Rydberg blockade on a king's graph with vacancies (20 atoms), at detuning Δ = 3

20 atoms sit on a square grid of spacing 1 (dots are empty):
  1  2  3  4  5
  6  7  8  9 10
 11 12  . 13 14
 15  . 16 17  .
  .  . 18 19 20
A radius of 1.6 blockades 47 pairs. No such pair may be doubly excited. In units of half the Rabi frequency, H = −Σ σˣᵢ − Δk on the allowed configurations, where k counts excited atoms and Δ = 3. Bound the lowest energy E₀.

Bounds, including those on Hψ/ψ, ⟨k⟩ and the cliques' levels, are rounded outwards (lower ones down, upper ones up). Widths come from the printed bounds.

Keeping the blockade only inside the cliques {1,2,6,7}, {3,4,8}, {5}, {9,10,13,14}, {11,12,15}, {16,17,18,19}, {20} enlarges the space, which can only lower the energy. Each clique is then a superatom whose drive grows as √size, with lowest level −(3 + √(9 + 4×4))/2 = −4, −(3 + √(9 + 4×3))/2 > −3.792 and −(3 + √(9 + 4×1))/2 > −3.303, so E₀ ≥ −3×4 − 2×3.792 − 2×3.303 = −26.19.

Off-diagonal elements are ≤ 0, so E₀ ≥ min Hψ/ψ for any ψ > 0 (Barta). The N(k) configurations with k excitations leave at most F(k) atoms free to be excited. Take ψ = 1.26ᵏ. Then Hψ/ψ (last column) is lowest for an excited set that leaves the most free:
k | N | such a set | its free atoms | F | −k/1.26 − 3k − 1.26F ≥
0 | 1 | {} | {1…20} | 20 | −25.2
1 | 20 | {15} | {1…10,13,14,16…20} | 17 | −25.22
2 | 143 | {18,20} | {1…15} | 15 | −26.49
3 | 457 | {15,18,20} | {1…10,13,14} | 12 | −26.51
4 | 678 | {5,14,18,20} | {1,2,3,6,7,8,11,12,15} | 9 | −26.52
5 | 468 | {5,14,15,16,20} | {1,2,3,6,7,8} | 6 | −26.53
6 | 148 | {1,3,5,13,18,20} | {11,12,15} | 3 | −26.55
7 | 17 | {1,3,5,11,13,18,20} | {} | 0 | −26.56
So this ψ gives E₀ ≥ −26.56. From above, ψ = 3.5ᵏ weights the rows by N×12.25ᵏ, mostly k = 4 (1.13%), k = 5 (9.57%), k = 6 (37.07%) and k = 7 (52.16%). The unrounded weights give ⟨k⟩ ≥ 6.401, so E₀ ≤ −(3 + 2/3.5)⟨k⟩ ≤ −22.86.

Now let ψ be any function of k. Barta gives E₀ ≥ −26.54 if every ratio r(k) = ψ(k+1)/ψ(k) has F(k)r(k) ≤ 26.54 − 3k − k/r(k−1). Rounding each down:
  r(0) = 26.54/20 → 1.327
  r(1) = (26.54 − 3 − 1/1.327)/17 → 1.3403
  r(2) = (26.54 − 6 − 2/1.3403)/15 → 1.2698
  r(3) = (26.54 − 9 − 3/1.2698)/12 → 1.2647
  r(4) = (26.54 − 12 − 4/1.2647)/9 → 1.2641
  r(5) = (26.54 − 15 − 5/1.2641)/6 → 1.2641
  r(6) = (26.54 − 18 − 6/1.2641)/3 → 1.2645
and finally 26.54 − 21 − 7/1.2645 ≈ 0.0042 ≥ 0. This is a tridiagonal eigenproblem with squared off-diagonals (k+1)F(k) = 20, 34, 45, 48, 45, 36, 21. Rayleigh's upper bound replaces F(k) by its mean (k+1)N(k+1)/N(k), giving 20, 2²×143/20 ≈ 28.6, 3²×457/143 ≈ 28.8, 4²×678/457 ≈ 23.7, 5²×468/678 ≈ 17.3, 6²×148/468 ≈ 11.4, 7²×17/148 ≈ 5.63.

Barta's and Rayleigh's bounds, each optimized separately, with parameters counted after symmetry and widths relative to the 3.1346 that driving provably gains below −21:
  ψ(k), from the two tridiagonal eigenvalues (7 parameters): [−26.5389, −22.8899], 116%
  a factor per excited atom (20 parameters, 0.3 s): [−24.8963, −24.0737], 26%
  × a function of k (26 parameters, 0.3 s): [−24.7679, −24.0745], 22%
  × a factor per free atom (41 parameters, 2 s): [−24.3154, −24.1279], 6.0%
  × pair factors at distance 2 in the blockade graph (89 parameters, 10 s): [−24.2330, −24.1303], 3.3%
  eigenvector (all 1932 configurations): [−24.1347, −24.1346]

Eigenvectors also give E₀ ≥ −22.6026 at Δ = 2.75 and −25.6915 at 3.25. By concavity in Δ, the ground state's ⟨k⟩ lies between 4(24.1346 − 22.6026) = 6.128 and 4(25.6915 − 24.1346) = 6.2276. So a measurement finds one of the 17 maximum independent sets with probability ≥ ⟨k⟩ − 6 ≥ 0.128 (numerically 0.42).